A ferromagnet with one antiferromagnetic bond on a square pyramid

For spins ½, Dᵢⱼ = 1/4 − Sᵢ·Sⱼ projects a pair on its singlet. Up to which K is the polarized state, of energy 0, a ground state?
  (a) H = 3D₁₄ + D₁₅ + 3D₂₃ + D₂₅ + 3D₃₄ + D₃₅ + D₄₅ − K·D₁₂
  (b) H = D₁₂ + 2D₁₄ + 3D₂₃ + 3D₂₅ + D₃₄ + 3D₃₅ + D₄₅ − K·D₁₅
  (c) H = D₁₂ + 3D₁₄ + 2D₁₅ + 3D₂₃ + 2D₂₅ + 2D₃₅ + 2D₄₅ − K·D₃₄
  (d) H = 4D₁₂ + D₁₄ + D₁₅ + 4D₂₃ + D₂₅ + D₃₄ + D₃₅ − K·D₄₅

Bounds are rounded outwards (lower ones down, upper ones up).

(a) By the octopus inequality of Caputo, Liggett and Richthammer, a star of positive couplings obeys Σᵢ JᵢDₖᵢ ≥ Σ JᵢJⱼDᵢⱼ/ΣJ, summed over the pairs of its ends, just as a star of conductances equals a mesh. Remove sites 3, 4 and 5 in turn:
  3D₂₃ + 3D₃₄ + D₃₅ ≥ (9/7)D₂₄ + (3/7)D₂₅ + (3/7)D₄₅, making (10/7)D₂₅ and (10/7)D₄₅
  3D₁₄ + (9/7)D₂₄ + (10/7)D₄₅ ≥ (27/40)D₁₂ + (3/4)D₁₅ + (9/28)D₂₅, making (7/4)D₁₅ and (7/4)D₂₅
  (7/4)D₁₅ + (7/4)D₂₅ ≥ (7/8)D₁₂, making (31/20)D₁₂
So H ≥ (31/20 − K)D₁₂, whatever the number of flipped spins.

One flipped spin with amplitudes cᵢ has 2⟨ψ|Dᵢⱼ|ψ⟩ = (cᵢ − cⱼ)². Take the network's voltages, in reverse order: c₁ = 20, c₂ = 0,
  c₅ = (c₁ + c₂)/2 = 10
  c₄ = (21c₁ + 10c₅ + 9c₂)/40 = 13
  c₃ = (3c₂ + 3c₄ + c₅)/7 = 7
Then 2⟨ψ|H|ψ⟩ = 3·7² + 10² + 3·7² + 10² + 3·6² + 3² + 3² − 20²K = 620 − 400K. The threshold is exactly K = 31/20 = 1.55.

Subtracting the mean of c leaves this unchanged, and makes the squared norm 718 − 50²/5 = 218. At K = 2, then, the ground-state energy is at least 31/20 − 2 = −0.45 and at most (620 − 800)/(2·218) = −45/109 ≤ −0.4128. Numerically (uncertified) it is −0.415.

(b) Remove sites 2, 3 and 4 in turn:
  D₁₂ + 3D₂₃ + 3D₂₅ ≥ (3/7)D₁₃ + (3/7)D₁₅ + (9/7)D₃₅, making (30/7)D₃₅
  (3/7)D₁₃ + D₃₄ + (30/7)D₃₅ ≥ (3/40)D₁₄ + (9/28)D₁₅ + (3/4)D₄₅, making (83/40)D₁₄, (3/4)D₁₅ and (7/4)D₄₅
  (83/40)D₁₄ + (7/4)D₄₅ ≥ (581/612)D₁₅, making (260/153)D₁₅
So H ≥ (260/153 − K)D₁₅.

The voltages are c₁ = 153, c₅ = 0,
  c₄ = (83c₁ + 70c₅)/153 = 83
  c₃ = (7c₄ + 30c₅ + 3c₁)/40 = 26
  c₂ = (c₁ + 3c₃ + 3c₅)/7 = 33
Then 2⟨ψ|H|ψ⟩ = 120² + 2·70² + 3·7² + 3·33² + 57² + 3·26² + 83² − 153²K = 39780 − 23409K. The threshold is exactly K = 260/153 ≈ 1.6993.

The squared norm becomes 32063 − 295²/5 = 14658. At K = 2, then, the ground-state energy is at least 260/153 − 2 = −46/153 ≥ −0.3007 and at most (39780 − 46818)/(2·14658) = −1173/4886 ≤ −0.2400. Numerically it is −0.244.

(c) Remove sites 1, 2 and 5 in turn:
  D₁₂ + 3D₁₄ + 2D₁₅ ≥ (1/2)D₂₄ + (1/3)D₂₅ + D₄₅, making (7/3)D₂₅ and 3D₄₅
  3D₂₃ + (1/2)D₂₄ + (7/3)D₂₅ ≥ (9/35)D₃₄ + (6/5)D₃₅ + (1/5)D₄₅, making (16/5)D₃₅ and (16/5)D₄₅
  (16/5)D₃₅ + (16/5)D₄₅ ≥ (8/5)D₃₄, making (13/7)D₃₄
So H ≥ (13/7 − K)D₃₄.

The voltages are c₃ = 14, c₄ = 0,
  c₅ = (c₃ + c₄)/2 = 7
  c₂ = (18c₃ + 14c₅ + 3c₄)/35 = 10
  c₁ = (c₂ + 3c₄ + 2c₅)/6 = 4
Then 2⟨ψ|H|ψ⟩ = 6² + 3·4² + 2·3² + 3·4² + 2·3² + 2·7² + 2·7² − 14²K = 364 − 196K. The threshold is exactly K = 13/7 ≈ 1.8571.

The squared norm becomes 361 − 35²/5 = 116. At K = 2, then, the ground-state energy is at least 13/7 − 2 = −1/7 ≥ −0.1429 and at most (364 − 392)/(2·116) = −7/58 ≤ −0.1206. Numerically it is −0.121.

(d) Remove sites 1, 2 and 3 in turn:
  4D₁₂ + D₁₄ + D₁₅ ≥ (2/3)D₂₄ + (2/3)D₂₅ + (1/6)D₄₅, making (5/3)D₂₅
  4D₂₃ + (2/3)D₂₄ + (5/3)D₂₅ ≥ (8/19)D₃₄ + (20/19)D₃₅ + (10/57)D₄₅, making (27/19)D₃₄, (39/19)D₃₅ and (13/38)D₄₅
  (27/19)D₃₄ + (39/19)D₃₅ ≥ (351/418)D₄₅, making (13/11)D₄₅
So H ≥ (13/11 − K)D₄₅.

The voltages are c₄ = 22, c₅ = 0,
  c₃ = (9c₄ + 13c₅)/22 = 9
  c₂ = (12c₃ + 5c₅ + 2c₄)/19 = 8
  c₁ = (4c₂ + c₄ + c₅)/6 = 9
Then 2⟨ψ|H|ψ⟩ = 4·1² + 13² + 9² + 4·1² + 8² + 13² + 9² − 22²K = 572 − 484K. The threshold is exactly K = 13/11 ≈ 1.1818.

The squared norm becomes 710 − 48²/5 = 1246/5. At K = 2, then, the ground-state energy is at least 13/11 − 2 = −9/11 ≥ −0.8182 and at most (572 − 968)/(2·(1246/5)) = −495/623 ≤ −0.7945. Numerically it is −0.801.